When does the well e^(−r) + 30e^(−3r/2) first bind in the s wave? Pointwise and averaged bounds

Take H = −∇² − g v(r) (ħ = 1, mass ½) in the continuum in three dimensions, with v(r) = e^(−r) + 30e^(−3r/2). Bound states with ℓ = 0 appear at g = g₁, g₂, …. Write the radial function at zero energy as f/r, and bound g₁ by iterating from f₀ = 1. Compare the start 1 − e^(−r), and the case of v multiplied by e^(−r).

Bounds are rounded outwards (lower ones down, upper ones up), and Temple's parameter ρ is rounded down. Errors and gaps come from the printed numbers.

Let h = Gf be the bounded solution of −h″ = v f with h(0) = 0. G has a positive kernel and eigenvalues 1/gⱼ, so g₁ lies between the extremes of f/Gf for any positive f (Collatz–Wielandt). Put fₙ₊₁ = Gfₙ.

v f₀ = e^(−r) + 30e^(−3r/2)
f₁ = 43/3 − e^(−r) − 40e^(−3r/2)/3
f₀/f₁ has its minimum 1/(43/3) = 3/43 ≈ 0.069767 at r = ∞, and diverges at r = 0.
v f₁ = 43e^(−r)/3 + 430e^(−3r/2) − e^(−2r) − 130e^(−5r/2)/3 − 400e^(−3r)
f₂ = 9229/60 − 43e^(−r)/3 − 1720e^(−3r/2)/9 + e^(−2r)/4 + 104e^(−5r/2)/15 + 400e^(−3r)/9
f₁/f₂ has its minimum (43/3)/(9229/60) = 860/9229 ≈ 0.093185 at r = ∞, and has its maximum, from the slopes, 21/(899/6) = 126/899 ≈ 0.14016 at r = 0.
v f₂ = 9229e^(−r)/60 + 9229e^(−3r/2)/2 − 43e^(−2r)/3 − 5590e^(−5r/2)/9 − 68797e^(−3r)/12 + 433e^(−7r/2)/30 + 2272e^(−4r)/9 + 4000e^(−9r/2)/3
f₃ = 368529941/238140 − 9229e^(−r)/60 − 18458e^(−3r/2)/9 + 43e^(−2r)/12 + 4472e^(−5r/2)/45 + 68797e^(−3r)/108 − 866e^(−7r/2)/735 − 142e^(−4r)/9 − 16000e^(−9r/2)/243
f₂/f₃ has its minimum (9229/60)/(368529941/238140) ≈ 0.099395 at r = ∞, and has its maximum, from the slopes, (899/6)/(269711/189) = 56637/539422 ≈ 0.10500 at r = 0. Then f₄ is found in the same way, but not written out.

G is symmetric, so aᵢ₊ⱼ = ∫₀^∞ v fᵢ fⱼ dr depends only on i + j, and each aₖ/aₖ₊₁ is a Rayleigh quotient above g₁.
a₀ = 1 + 20 = 21
a₁ = 43/3 + 860/3 − 1/2 − 52/3 − 400/3 = 899/6 ≈ 149.8333, a₀/a₁ = 126/899 ≈ 0.1401557
a₂ = 9229/60 + 9229/3 − 43/6 − 2236/9 − 68797/36 + 433/105 + 568/9 + 8000/27 = 269711/189 ≈ 1427.042, a₁/a₂ = 56637/539422 ≈ 0.1049957
a₃ = 6995497897/498960 ≈ 14020.16, a₂/a₃ ≈ 0.1017850
a₄ ≈ 138436.0, a₃/a₄ ≈ 0.1012754

Temple's inequality needs a number ρ ≤ g₂. Here Tr G = ∫ r v dr = 43/3 ≈ 14.333, so g₁ ≤ a₁/a₂ ≤ 0.105 gives g₂ ≥ 1/(43/3 − 1/0.105) ≥ 0.207. With ρ = 0.207, g₁ ≥ (ρaₖ₊₁ − aₖ)/(ρaₖ₊₂ − aₖ₊₁) if the numerator is positive, and k = 0 gives about 10.0155/145.564. The row for fₙ gives the extremes of fₙ₋₁/fₙ, and then Temple's lower and Rayleigh's upper bound from the unrounded moments up to a₂ₙ, each pair with its relative gap.

iterate | least ratio | greatest | gap/g₁ | Temple | Rayleigh | gap/g₁
f₁ | 0.069 | none | open | 0.068 | 0.1050 | 37%
f₂ | 0.0931 | 0.141 | 47% | 0.10078 | 0.10128 | 0.49%
f₃ | 0.0993 | 0.1050 | 5.6% | 0.101150 | 0.1011670 | 0.017%
f₄ | 0.10080 | 0.10179 | 0.98% | 0.10116250 | 0.10116310 | 0.00059%

A validated node count gives 0.101162948 < g₁ < 0.101162949, and g₂ ≈ 0.5297. Measured from the middle of that interval, the last step divided the least ratio's error by 5.1 and Rayleigh's by 27. Knowing g₂ ≥ 0.529 would raise Temple's bound at f₂ to 0.1011547, and cut its error from 0.38% to 0.0082%.

Starting instead from f₀ = 1 − e^(−r):
v f₀ = e^(−r) + 30e^(−3r/2) − e^(−2r) − 30e^(−5r/2)
f₁ = 557/60 − e^(−r) − 40e^(−3r/2)/3 + e^(−2r)/4 + 24e^(−5r/2)/5
f₀/f₁ has an interior minimum just above 0.0992 at r ≈ 1.1, and has its maximum, from the slopes, 1/(17/2) = 2/17 ≈ 0.11765 at r = 0.
v f₁ = 557e^(−r)/60 + 557e^(−3r/2)/2 − e^(−2r) − 130e^(−5r/2)/3 − 1599e^(−3r)/4 + 123e^(−7r/2)/10 + 144e^(−4r)
f₂ = 806723/8820 − 557e^(−r)/60 − 1114e^(−3r/2)/9 + e^(−2r)/4 + 104e^(−5r/2)/15 + 533e^(−3r)/12 − 246e^(−7r/2)/245 − 9e^(−4r)
f₁/f₂ has an interior minimum just above 0.10099 at r ≈ 1.1, and has its maximum, from the slopes, (17/2)/(1751/21) = 21/206 ≈ 0.10194 at r = 0.
a₀ = 1 + 20 − 1 − 24 + 1/3 + 60/7 = 103/21 ≈ 4.904762
a₁ = 81409/1680 ≈ 48.45774, a₀/a₁ = 8240/81409 ≈ 0.1012173
a₂ = 517823507/1081080 ≈ 478.9872, a₁/a₂ ≈ 0.1011671
So a₁/a₂ gives g₁ ≤ 0.1011671, an error of 0.0041% instead of 3.8%, and f₁/f₂ lies between 0.10099 and 0.10195, a gap of 0.95% instead of 47%.

For v multiplied by e^(−r), from f₀ = 1:
v f₀ = e^(−2r) + 30e^(−5r/2)
f₁ = 101/20 − e^(−2r)/4 − 24e^(−5r/2)/5
f₀/f₁ has its minimum 1/(101/20) = 20/101 ≈ 0.19802 at r = ∞, and diverges at r = 0.
v f₁ = 101e^(−2r)/20 + 303e^(−5r/2)/2 − e^(−4r)/4 − 123e^(−9r/2)/10 − 144e^(−5r)
f₂ = 825961/43200 − 101e^(−2r)/80 − 606e^(−5r/2)/25 + e^(−4r)/64 + 82e^(−9r/2)/135 + 144e^(−5r)/25
f₁/f₂ has its minimum (101/20)/(825961/43200) = 218160/825961 ≈ 0.26413 at r = ∞, and has its maximum, from the slopes, (25/2)/(7567/240) = 3000/7567 ≈ 0.39646 at r = 0.
a₀ = 1/2 + 12 = 25/2 = 12.5
a₁ = 101/40 + 303/5 − 1/16 − 41/15 − 144/5 = 7567/240 ≈ 31.52917, a₀/a₁ = 3000/7567 ≈ 0.3964583
a₂ = 7721793/72800 ≈ 106.0686, a₁/a₂ = 6885970/23165379 ≈ 0.2972526
a₃ ≈ 368.00758, a₂/a₃ ≈ 0.2882239
a₄ ≈ 1283.1664, a₃/a₄ ≈ 0.2867965
Tr G = 101/20 = 5.05 and g₁ ≤ a₁/a₂ ≤ 0.2973 allow ρ = 0.592. Temple's quotient at f₂ is about 111.792/391.627, so the moments give 0.2854 ≤ g₁ ≤ 0.28680, while f₁/f₂ lies between 0.264 and 0.397. These gaps are 0.49% and 46% of the node count's g₁ ≈ 0.2865.